Blume–Capel model on the strained honeycomb lattice, with J₁, J₂, J₃, J₄ and D

The infinite strained honeycomb lattice has sites (0,0), (0,2), repeated with periods (1,3) and (−1,3), with metric R² = 4x² + y². Each site has a spin S = 0 or ±1, and H = Σ J SᵢSⱼ + Σ D Sᵢ², counting each pair once, with couplings labelled by symmetry class.

class | R² | example | pairs per site
1 | 4 | (0,0) to (0,2) | 1/2
2 | 5 | (1,−1) to (0,0) | 1
3 | 13 | (0,0) to (1,3) | 2
4 | 16 | (0,0) to (2,0) | 1

Bound the ground-state energy per site, E₀, for (J₁, J₂, J₃, J₄, D) = (8, −2, 1, 2, 5), (5, −4, −1, 1, 1), (−10, −8, −2, 7, 3) and (10, 10, 2, 3, 9).

With spatial averages Q = ⟨S²⟩ and C = ⟨SᵢSⱼ⟩, the energy per site is E = (1/2)J₁C₁ + J₂C₂ + 2J₃C₃ + J₄C₄ + DQ. An inequality that holds in every state of a small cluster can be averaged over all the cluster's symmetry images. That makes it a linear constraint on these moments in any configuration, periodic or not. Below, a, b, c, … are the values on a cluster's sites, in order, and brackets give the classes of their pairs. Each step adds a constraint that the last optimum violates, and minimizes E again. The steps were picked from a wider search, with the final certificate known.

For (8, −2, 1, 2, 5), E = 5Q + 4C₁ − 2C₂ + 2C₃ + 2C₄. Term by term, E ≥ −10 at the moments (Q, C₁, C₂, C₃, C₄) = (0, −1, 1, −1, −1).
On the pair a (1,−1), b (0,0) [in class 2], the integer N = b−a has ⟨N⟩ = 0 and ⟨N²⟩ = 2Q − 2C₂, so N(N−1) ≥ 0 gives L₁ = Q − C₂ ≥ 0. It was −1 at the last optimum; now linear programming gives E ≥ −8 at (0, −1, 0, −1, −1).
On (0,0), (0,2) [in class 1], a² + b² + 2ab ≥ 0 in all 3² states, so L₂ = Q + C₁ ≥ 0. It was −1; now E ≥ −5 at (1, −1, 1, −1, −1).
On the triangle a (1,−1), b (0,0), c (2,0) [ab, ac in class 2; bc in 4], (2a−b−c)(2a−b−c−1) ≥ 0 gives L₃ = 3Q − 4C₂ + C₄ ≥ 0. It was −2; now E ≥ −4 at (1, −1, 1/2, −1, −1).
On (0,0), (2,0), (1,3) [ac, bc in 3; ab in 4], ab + ac + bc ≥ −1 in all 3³ states, so L₄ = 1 + 2C₃ + C₄ ≥ 0. It was −2; now E ≥ −2 at (1, −1, 1/2, 0, −1).
On the sites of L₃, b² + c² − ab − ac + 2bc ≥ 0 in all 3³ states, so L₅ = Q − C₂ + C₄ ≥ 0. It was −1/2; now E ≥ −5/3 at (1, −1, 2/3, −1/3, −1/3).
On the sites of L₃, −ab − ac + bc ≥ −1 in all 3³ states, so L₆ = 1 − 2C₂ + C₄ ≥ 0. It was −2/3; now E ≥ −7/5 at (3/5, −3/5, 2/5, −2/5, −1/5).
On the sites of L₄, a² + b² + 2c² + 2ab + 3ac + 3bc ≥ 0 in all 3³ states, so L₇ = 2Q + 3C₃ + C₄ ≥ 0. It was −1/5; now E ≥ −4/3 at (2/3, −2/3, 1/3, −1/3, −1/3).
The certificate is E + 4/3 = 4L₂ + (1/2)L₄ + (1/3)L₅ + (5/6)L₆ + (1/3)L₇, in which no term is negative. From above, a search of periodic cells suggests S = −1 at (1,−1), (0,0); S = +1 at (4,0), (0,2); otherwise S = 0, with periods (0,6), (3,3) (6-site cell). Per cell SᵢSⱼ sums to −2 over 3, 2 over 6, −4 over 12 and −2 over 6 pairs, which matches the optimum, so E₀ = −4/3.
Relative to the ordering energy (a uniformly random configuration’s energy minus this one’s), 10/3 + 4/3 = 14/3, the gap went 186%, 143%, 79%, 57%, 14%, 7.1%, 1.4%, 0, and dropping one constraint reopens it to 57% (L₂), 7.1% (L₄), 3.6% (L₅), 7.1% (L₆) or 1.4% (L₇). For general couplings the multipliers are J₁/2 on L₂, (J₁ + 2J₂ + 4J₄ − 2D)/4 on L₄, (4J₂ + 8J₄ + 2D − J₁ − 8J₃)/6 on L₅, (J₁ − 10J₂ + 8J₃ − 8J₄ − 2D)/12 on L₆ and (4J₃ + 2D − J₁ − 2J₂ − 4J₄)/6 on L₇. Varying J₂ alone, the proof holds for −5/2 ≤ J₂ ≤ −1. Below −5/2 the structure is beaten by S = −1 where y ≡ 0, 5 mod 6; otherwise S = +1 (4-site cell), with moments (1, −1, 1, −1, 1). Above −1 it is beaten by S = −1 where x + y ≡ 0 mod 4; otherwise S = +1 (4-site cell), with moments (1, −1, 0, 0, −1).

For (5, −4, −1, 1, 1), E = Q + (5/2)C₁ − 4C₂ − 2C₃ + C₄. With L₁ to L₇, E ≥ −13/2 at (1, −1, 1, 1, 1).
On (1,−1), (0,0), (0,2) [bc in 1; ab in 2; ac in 3], (b+c−2a)(b+c−2a−1) ≥ 0 gives L₈ = 3Q + C₁ − 2C₂ − 2C₃ ≥ 0. It was −2; now E ≥ −9/2 at (1, −1, 1, 0, 1).
On the sites of L₈, −ab − ac + bc ≥ −1 in all 3³ states, so L₉ = 1 + C₁ − C₂ − C₃ ≥ 0. It was −1; now E ≥ −27/10 at (3/5, −3/5, 2/5, 0, −1/5).
On the sites of L₈, b² + c² − ab − ac + 2bc ≥ 0 in all 3³ states, so L₁₀ = 2Q + 2C₁ − C₂ − C₃ ≥ 0. It was −2/5; now E ≥ −5/2 at (3/5, −1/5, 2/5, 2/5, −1/5).
The certificate is E + 5/2 = L₆ + (3/2)L₉ + (1/2)L₁₀. Take S = −1 where y ≡ 0, 5 mod 6; otherwise S = +1 (4-site cell). Per cell SᵢSⱼ sums to −2 over 2, 4 over 4, −8 over 8 and 4 over 4 pairs, and the moments are (1, −1, 1, −1, 1), so E₀ = −5/2.
Relative to the ordering energy, 2/3 + 5/2 = 19/6, the gap went 126%, 63%, 6.3%, 0, and dropping one constraint reopens it to 16% (L₆), 32% (L₉) or 6.3% (L₁₀). The simpler choice of S = −1 everywhere has moments (1, 1, 1, 1, 1), so the certificate's nonzero term is L₁₀ = 2, and it lies (1/2)·2 = 1 above the lower bound.

For (−10, −8, −2, 7, 3), E = 3Q − 5C₁ − 8C₂ − 4C₃ + 7C₄. With L₁ to L₁₀, E ≥ −13 at (1, 1, 0, 1, −1).
On the sites of L₄, (2c−a−b)(2c−a−b−1) ≥ 0 gives L₁₁ = 3Q − 4C₃ + C₄ ≥ 0. It was −2; now E ≥ −11 at (1, 1, 0, 1/2, −1).
On the sites of L₈, ab − ac − bc ≥ −1 in all 3³ states, so L₁₂ = 1 − C₁ + C₂ − C₃ ≥ 0. It was −1/2; now E ≥ −47/5 at (3/5, 1, 2/5, 2/5, −1/5).
On the sites of L₂, (a−b)(a−b−1) ≥ 0 gives L₁₃ = Q − C₁ ≥ 0. It was −2/5; now E ≥ −9 at (7/9, 7/9, 2/9, 4/9, −5/9).
The certificate is E + 9 = 2L₅ + 5L₆ + 4L₁₂ + L₁₃. Take S = −1 where 3x − y ≡ 0, 10 mod 12; otherwise S = +1 (4-site cell). Per cell SᵢSⱼ sums to 2 over 2, 0 over 4, 0 over 8 and −4 over 4 pairs, and the moments are (1, 1, 0, 0, −1), so E₀ = −9.
Relative to the ordering energy, 2 + 9 = 11, the gap went 36%, 18%, 3.6%, 0, and dropping one constraint reopens it to 5.2% (L₅), 30% (L₆), 18% (L₁₂) or 3.6% (L₁₃). The simpler choice of S = −1 everywhere has moments (1, 1, 1, 1, 1), so the certificate's nonzero term is L₅ = 1, and it lies 2·1 = 2 above the lower bound.

For (10, 10, 2, 3, 9), E = 9Q + 5C₁ + 10C₂ + 4C₃ + 3C₄. With L₁ to L₁₃, E ≥ −189/17 at (7/17, −7/17, −1, 1/17, −1).
On the sites of L₃, 2a² + b² + c² + 3ab + 3ac + 2bc ≥ 0 in all 3³ states, so L₁₄ = 2Q + 3C₂ + C₄ ≥ 0. It was −54/17; now E ≥ −7 at (1, −1, −1, −1, 1).
On the sites of L₈, b² + c² + ab + ac + 2bc ≥ 0 in all 3³ states, so L₁₅ = 2Q + 2C₁ + C₂ + C₃ ≥ 0. It was −2; now E ≥ −2 at (1, 0, −1, −1, 1).
On the sites of L₈, ab + ac + bc ≥ −1 in all 3³ states, so L₁₆ = 1 + C₁ + C₂ + C₃ ≥ 0. It was −1; now E ≥ −11/8 at (7/8, −3/4, −1/4, 0, −1).
On the sites of L₃, ab + ac + bc ≥ −1 in all 3³ states, so L₁₇ = 1 + 2C₂ + C₄ ≥ 0. It was −1/2; now E ≥ −4/3 at (2/3, −1/3, −1/3, −1/3, −1/3).
On a (−1,−1), b (1,−1), c (0,0), d (0,2), add these lines, whose means follow the arrows:
  2c² + a² + b² + d² → 5Q
  3cd → 3C₁
  3(ac + bc) → 6C₂
  2(ad + bd) → 4C₃
  2ab → 2C₄
Over 3⁴ states the least sum is 0, so L₁₈ = 5Q + 3C₁ + 6C₂ + 4C₃ + 2C₄ ≥ 0. It was −5/3; now E ≥ −1/3 at (2/3, −2/3, −1/3, 1/3, −1/3).
The certificate is E + 1/3 = (1/3)L₂ + (4/3)L₁₄ + (4/3)L₁₅ + (1/3)L₁₇ + (2/3)L₁₈. Take S = −1 at (3,−1), (0,0), (2,2), (−1,3); S = +1 at (−1,−1), (2,0), (0,2), (3,3); otherwise S = 0, with periods (0,6), (6,0) (12-site cell). Per cell SᵢSⱼ sums to −4 over 6, −4 over 12, 8 over 24 and −4 over 12 pairs, which matches the optimum, so E₀ = −1/3.
Relative to the ordering energy, 6 + 1/3 = 19/3, the gap went 170%, 105%, 26%, 16%, 16%, 0, and dropping one constraint reopens it to 16% (L₁₄), 6.0% (L₁₅), 2.6% (L₁₇) or 16% (L₁₈). Dropping just L₂ costs nothing. As Q = 2/3 + (5/6)L₂ + (1/3)L₁₄ − (2/3)L₁₅ − (2/3)L₁₇ + (1/6)L₁₈, any configuration within ε of E₀ has 2/3 − 2ε ≤ Q ≤ 2/3 + (5/2)ε.

The searches whose results were kept took 0.2 s.